Testing a bound from the variance for a hindered plane rotor

(a) A plane rotor has H = −d²/dθ² + V with V = −2 cos θ − (1/2) cos 3θ, on 2π-periodic functions and in units of its rotational constant. E₀ is its lowest energy. The ground state has no node, so work among states even in θ. With c = cos θ ∈ [−1, 1], V = −2c³ − c/2. The state ψ = 1 − c/4 has mean energy η and variance σ². Let C = η − σ. Prove or refute the claim E₀ ≥ C.
(b) As in (a), with V = −2 cos θ − cos 3θ (which becomes c − 4c³).

Bounds are rounded outwards (lower ones down, upper ones up), energy variances are rounded up, and in the proof C is rounded towards E₀. Gaps and percentages come from the rounded numbers as printed.

(a) For ψ = 1 − c/4, (H − 1)ψ = c⁴/2 − 2c³ + c²/8 − c/2 − 1. Averaging over the normalized measure, ⟨cⁿ⁺²⟩/⟨cⁿ⟩ = (n + 1)/(n + 2) and odd moments vanish, so ⟨c²⟩ = 1/2, ⟨c⁴⟩ = 3/8, ⟨c⁶⟩ = 5/16 and ⟨c⁸⟩ = 35/128. Then
  ‖ψ‖² = ⟨c²/16 − c/2 + 1⟩ = 1/32 + 1 = 33/32
  (ψ, (H − 1)ψ) = ⟨−c⁵/8 + c⁴ − 65c³/32 + c²/4 − c/4 − 1⟩ = 3/8 + 1/8 − 1 = −1/2
  ‖(H − 1)ψ‖² = ⟨c⁸/4 − 2c⁷ + 33c⁶/8 − c⁵ + 65c⁴/64 + 31c³/8 + c + 1⟩ = 35/512 + 165/128 + 195/512 + 1 = 701/256
so η = 1 + (−1/2)/(33/32) = 17/33 and σ² = (701/256)/(33/32) − (16/33)² < 2.43. Exactly, σ² = 21085/8712, so C = 17/33 − √(21085/8712) > −1.041. Some point of the spectrum lies within σ of η, but it need not be the lowest.

Take ψ = 1 + 3c/2 + c²/2, so that ψ′ = (−c − 3/2) sin θ. Averaging over the normalized measure, ⟨cⁿ⁺²⟩/⟨cⁿ⟩ = (n + 1)/(n + 2) and odd moments vanish, so ⟨c²⟩ = 1/2, ⟨c⁴⟩ = 3/8 and ⟨c⁶⟩ = 5/16. Then
  norm = ⟨c⁴/4 + 3c³/2 + 13c²/4 + 3c + 1⟩ = 3/32 + 13/8 + 1 = 87/32
  kinetic = ⟨−c⁴ − 3c³ − 5c²/4 + 3c + 9/4⟩ = −3/8 − 5/8 + 9/4 = 5/4
  potential = ⟨−c⁷/2 − 3c⁶ − 53c⁵/8 − 27c⁴/4 − 29c³/8 − 3c²/2 − c/2⟩ = −15/16 − 81/32 − 3/4 = −135/32
and E₀ ≤ (5/4 − 135/32)/(87/32) = −95/87 < −1.091. That is less than C, so the claim is false.

A valid lower bound. For real W(θ), integrating ‖ψ′ + Wψ‖² by parts gives H = A†A + U, with A = d/dθ + W and U = V + W′ − W². As A†A ≥ 0, E₀ ≥ inf U, and a number lies under U if the difference can be written with no negative term. With W = a sin θ, U = −2c³ + a²c² + (a − 1/2)c − a², and inf U is largest near a = 1.14. For W = (9/8) sin θ,
  W′ = 9c/8 and W² = 81/64 − 81c²/64
  U = −2c³ + 81c²/64 + 5c/8 − 81/64
  U + 11/8 = −2c³ + 81c²/64 + 5c/8 + 7/64 = (1 − c)[2(c + 47/256)² + 1375/32768] ≥ 0
so E₀ ≥ −11/8 = −1.375.

So −1.375 ≤ E₀ ≤ −1.091, a gap of 21% of the zero-point energy (1.37). Numerically (uncertified) E₀ ≈ −1.1295. On the same scale the lower bound misses it by 18%, and the upper by 2.8%. C ≈ −1.0406 lies above the numerical E₀ by 6.5% of that scale. The next level in this sector is near 1.59, against η ≈ 0.515.

(b) For ψ = 1 − c/4, (H − 1)ψ = c⁴ − 4c³ − c²/4 + c − 1. Averaging over the normalized measure, ⟨cⁿ⁺²⟩/⟨cⁿ⟩ = (n + 1)/(n + 2) and odd moments vanish, so ⟨c²⟩ = 1/2, ⟨c⁴⟩ = 3/8, ⟨c⁶⟩ = 5/16 and ⟨c⁸⟩ = 35/128. Then
  ‖ψ‖² = ⟨c²/16 − c/2 + 1⟩ = 1/32 + 1 = 33/32
  (ψ, (H − 1)ψ) = ⟨−c⁵/4 + 2c⁴ − 63c³/16 − c²/2 + 5c/4 − 1⟩ = 3/4 − 1/4 − 1 = −1/2
  ‖(H − 1)ψ‖² = ⟨c⁸ − 8c⁷ + 31c⁶/2 + 4c⁵ − 159c⁴/16 + 15c³/2 + 3c²/2 − 2c + 1⟩ = 35/128 + 155/32 − 477/128 + 3/4 + 1 = 201/64
so η = 1 + (−1/2)/(33/32) = 17/33 and σ² = (201/64)/(33/32) − (16/33)² = 6121/2178. So C = 17/33 − √(6121/2178) > −1.162.

Take ψ = 1 + c + c² + c³, so that ψ′ = (−3c² − 2c − 1) sin θ. Averaging over the normalized measure, ⟨cⁿ⁺²⟩/⟨cⁿ⟩ = (n + 1)/(n + 2) and odd moments vanish, so ⟨c²⟩ = 1/2, ⟨c⁴⟩ = 3/8, ⟨c⁶⟩ = 5/16 and ⟨c⁸⟩ = 35/128. Then
  norm = ⟨c⁶ + 2c⁵ + 3c⁴ + 4c³ + 3c² + 2c + 1⟩ = 5/16 + 9/8 + 3/2 + 1 = 63/16
  kinetic = ⟨−9c⁶ − 12c⁵ − c⁴ + 8c³ + 9c² + 4c + 1⟩ = −45/16 − 3/8 + 9/2 + 1 = 37/16
  potential = ⟨−4c⁹ − 8c⁸ − 11c⁷ − 14c⁶ − 9c⁵ − 4c⁴ − c³ + 2c² + c⟩ = −35/16 − 35/8 − 3/2 + 1 = −113/16
and E₀ ≤ (37/16 − 113/16)/(63/16) = −76/63 < −1.206. That is less than C, so the claim is false.

A valid lower bound. With W = ac sin θ, U = a²c⁴ − 4c³ + (2a − a²)c² + c − a, and inf U is largest near a = 1.43. For W = (3c/2) sin θ,
  W′ = 3c² − 3/2 and W² = 9c²/4 − 9c⁴/4
  U = 9c⁴/4 − 4c³ + 3c²/4 + c − 3/2
  U + 5/3 = 9c⁴/4 − 4c³ + 3c²/4 + c + 1/6 = (9/4)(c² − 8c/9 − 1/4)² + 7c²/72 + 5/192 ≥ 0
so E₀ ≥ −5/3 > −1.667.

So −1.667 ≤ E₀ ≤ −1.206, a gap of 26% of the zero-point energy (1.78). Numerically (uncertified) E₀ ≈ −1.2205. On the same scale the lower bound misses it by 25%, and the upper by 0.81%. C ≈ −1.1613 lies above the numerical E₀ by 3.3% of that scale. The next level in this sector is near 1.46, against η ≈ 0.515.